Frenkel–Kontorova chain in the potential 0.6(1 − cos x) + 0.8(1 − cos 2x)

An infinite classical chain has atoms at real positions xᵢ, measured as phases of the substrate (radians in H), and H = Σ [W(xᵢ₊₁ − xᵢ) + V(xᵢ)], with W(d) = (d − a)²/2 and V(x) = 0.6(1 − cos x) + 0.8(1 − cos 2x). Bound the least energy per site, E₀, over all configurations and mean spacings, for a = 35°, 60°, 100°, 120°, 150° and 165°.

Bounds are rounded outwards (lower ones down, upper ones up). Gaps come from the printed bounds.

Give the link from x to y the energy W(y − x) + (V(x) + V(y))/2 + u(y) − u(x). For any bounded u the last two terms telescope, so the cheapest link bounds E₀ from below. The symmetry (x, y) → (−y, −x) allows an odd u, so take u = Σ bₘ sin mx, with m = 1 to n. A linear program chooses the bₘ, and interval arithmetic on a refined grid, with a bound on the curvature between its points, proves each minimum. By periodicity only |y − x − a| ≤ π matters.

For a = 35°, the trial state, from a search of periodic ones, has every x = 0°. It gives E₀ ≤ 0.18658, while states with mean steps of 51.4° and 60° lie 408% and 476% higher (such comparisons use unrounded energies, and omit rivals with periods over 7 sites, which can lie closer or slightly lower). With u = 0 a cheapest link runs from about −9° to 9°, and changes sin x by 0.31, which a chain cannot do on average. Percentages are relative to the upper bound.

n | bₘ | lower bound | gap
0 | – | 0.0905 | 51%
1 | 0.6 | 0.18654 | 0.021%

For a = 60°, the trial state has every x = 0°. It gives E₀ ≤ 0.54832, while states with mean steps of 51.4° and 60° lie 67% and 79% higher. With u = 0 a cheapest link runs from about −16° to 16°, and changes sin x by 0.55.

n | bₘ | lower bound | gap
0 | – | 0.264 | 52%
1 | 0.9477 | 0.54576 | 0.47%
2 | 0.99, 0.03 | 0.54830 | 0.0036%

For a = 100°, the trial state takes x = −28.7°, 28.7°, 180° and repeats 360° further on, a mean step of 120°. It gives E₀ ≤ 1.05449, while states with mean steps of 102.9° and 90° lie 2.0% and 3.7% higher. With u = 0 a cheapest link runs from about −27° to 27°, and changes sin x by 0.91.

n | bₘ | lower bound | gap
0 | – | 0.717 | 32%
1 | 0.33 | 0.9889 | 6.2%
2 | 0.458, −0.060 | 1.0053 | 4.7%
3 | 0.1644, −0.0926, 0.1701 | 1.04787 | 0.63%
5 | not listed | 1.05441 | 0.0076%

For a = 120°, the trial state takes x = 28.7°, 180°, 331.3° and repeats 360° further on, a mean step of 120°. It gives E₀ ≤ 0.99357, while states with mean steps of 144° and 154.3° lie 5.1% and 8.0% higher. With u = 0 a cheapest link runs from about 14° to 159°, and changes sin x by 0.12.

n | bₘ | lower bound | gap
0 | – | 0.833 | 16%
1 | 0.1 | 0.839 | 16%
2 | 0.300, −0.198 | 0.9789 | 1.5%
3 | 0.4516, −0.1847, −0.0856 | 0.98918 | 0.44%
5 | not listed | 0.99336 | 0.021%

For a = 150°, the trial state takes x = 0°, 180° and repeats 360° further on, a mean step of 180°. It gives E₀ ≤ 0.73708, while states with mean steps of 154.3° and 144° lie 22% and 30% higher. With u = 0 a cheapest link runs from about 7° to 170°, and changes sin x by 0.052.

n | bₘ | lower bound | gap
0 | – | 0.6594 | 11%
1 | 0.04 | 0.6606 | 10%
2 | 0, −0.26 | 0.73707 | 0.0014%

For a = 165°, the trial state takes x = 0°, 180° and repeats 360° further on, a mean step of 180°. It gives E₀ ≤ 0.63427, while states with mean steps of 154.3° and 144° lie 44% and 61% higher. With u = 0 a cheapest link runs from about 3° to 175°. A step is skipped if the linear program's unrounded optimum gains under 0.1% on the step before.

n | bₘ | lower bound | gap
0 | – | 0.6149 | 3.1%
1 | – | gains under 0.1% | –
2 | 0, −0.13 | 0.63426 | 0.0016%

The lower bounds took 4 s.